Dicke model of 5 + 4 qubits with a diamagnetic term

Qubits with Pauli matrices X, Y, Z form groups of N = 5 and 4, and Σₛ sums over group s. They couple to an untruncated mode through q = a + a† and yₛ = ΣₛXᵢ/√Nₛ. In units of a's quantum,
H = a†a + 0.5Σ₁Zᵢ + 2Σ₂Zᵢ + 0.1q² + 0.3qy₁ + 0.25qy₂.
Enclose the ground energy E over all spin sectors, and ⟨q²⟩.

Bounds and percentage ranges are rounded outwards (lower ends down, upper ends up), and product states' energies are rounded up. Gaps and percentage errors come from the printed numbers.

With |A|² = A†A, a†a = |a − a†|²/4 + q²/4 − 1/2, so the commuting coordinates x = (q, y₁, y₂) have the potential xᵀKx/4, with K = [1.4, 0.6, 0.5; 0.6, 0, 0; 0.5, 0, 0]. The qubits' splittings are Δ = 1, 4. If each group were an oscillator (Holstein–Primakoff), the squared frequencies would be the eigenvalues of diag(1, 1, 4)(K + diag(0, 1, 4)), so z³ − 18.4z² + 38.44z − 15.64 = 0 and z ≈ 0.545, 1.79, 16.1. The unrounded roots estimate E as (Σ√z − 6)/2 − 10.5 ≈ −10.45833. A product state with ⟨X⟩ = 0, 0, and each mode in its best Gaussian state, gives E ≤ −10.40839. Ritz's method on 930 permutation-symmetric states about it gives E ≤ −10.45757, a gain of C ≈ 0.0492.

From below, subtract |A|²/4 for one operator A on each mode and each qubit, as if the ground state were a Gaussian in x.
For a: A = (a − a†) + 1.131q + 0.288y₁ + 0.098y₂. Its commutator leaves (1.131 − 1)/2 = 0.0655.
For a qubit of group 1: A = −icY + 1.013(X − y₁/√5) + (0.285q + 0.97y₁ − 0.006y₂)/√5. Its own X has the weight 1.013 + (0.97 − 1.013)/5 = 1.0044, so c = 1/1.0044 ≈ 0.99562 makes the commutator supply 0.5Z. In the sum over the group, Σ(X − y/√N)² = N − y² and its cross terms cancel, so the group costs 5(c² + 1.013²)/4 ≤ 2.52179.
For a qubit of group 2: A = −icY + 2.002(X − y₂/√4) + (0.195q − 0.011y₁ + 1.999y₂)/√4. Its own X has the weight 2.002 + (1.999 − 2.002)/4 = 2.00125, so c = 4/2.00125 ≈ 1.99875, and the cost is 4(c² + 2.002²)/4 ≤ 8.00301.
Let W's rows be the linear forms in x that end each A. What is left of K is
K + diag(0, 1.013², 2.002²) − WᵀW = [0.001589, −0.000033, 0.001067; −0.000033, 0.002204, −0.000415; 0.001067, −0.000415, 0.002363].
That is positive semidefinite, with the nonzero pivots 0.0016, 0.0022, 0.0016, so E ≥ 0.0655 − 2.52179 − 8.00301 = −10.4593.

With more digits, and with parts of W left out:
restriction | lower bound | gap/C | time
no x in the mode's A (adiabatic) | −11.001 | 11 | 9 ms
W diagonal | −11.016 | 11 | 9 ms
no q in the qubits' A | −10.524 | 1.4 | 9 ms
no y in the mode's A | −10.505 | 0.96 | 9 ms
no restriction | −10.45777 | 0.0041 | 9 ms
The oscillator estimate is too low by 1.1% to 1.6% of C.

Re-optimized squares give H + 0.01q² ≥ −10.44822 and H − 0.01q² ≥ −10.4675. Subtracting E ≤ −10.45757 and dividing shows 0.935 ≤ ⟨q²⟩ ≤ 0.993 in the ground state, where a's vacuum has 1.

With one thing changed, and C taken afresh in each row:
change | product state's ⟨X⟩ | its energy | oscillator estimate | E | gap/C
mode–qubit couplings × 0.25 | 0, 0 | −10.4083920 | −10.4112227 | [−10.4112216, −10.4112207] | 3.2e-4
× 0.5 | 0, 0 | −10.4083920 | −10.4199167 | [−10.4198916, −10.4198834] | 7.1e-4
× 0.75 | 0, 0 | −10.408392 | −10.435148 | [−10.435002, −10.434955] | 0.0018
× 1.5 | 0, 0 | −10.4083 | −10.5442 | [−10.5379, −10.5356] | 0.018
× 2 | 0.598, 0.171 | −10.470 | unstable | [−10.748, −10.713] | 0.14
each N × 4 | 0, 0 | −41.908392 | −41.958326 | [−41.958183, −41.958129] | 0.0011
each N × 20 | 0, 0 | −209.908392 | −209.958326 | [−209.958302, −209.958286] | 3.2e-4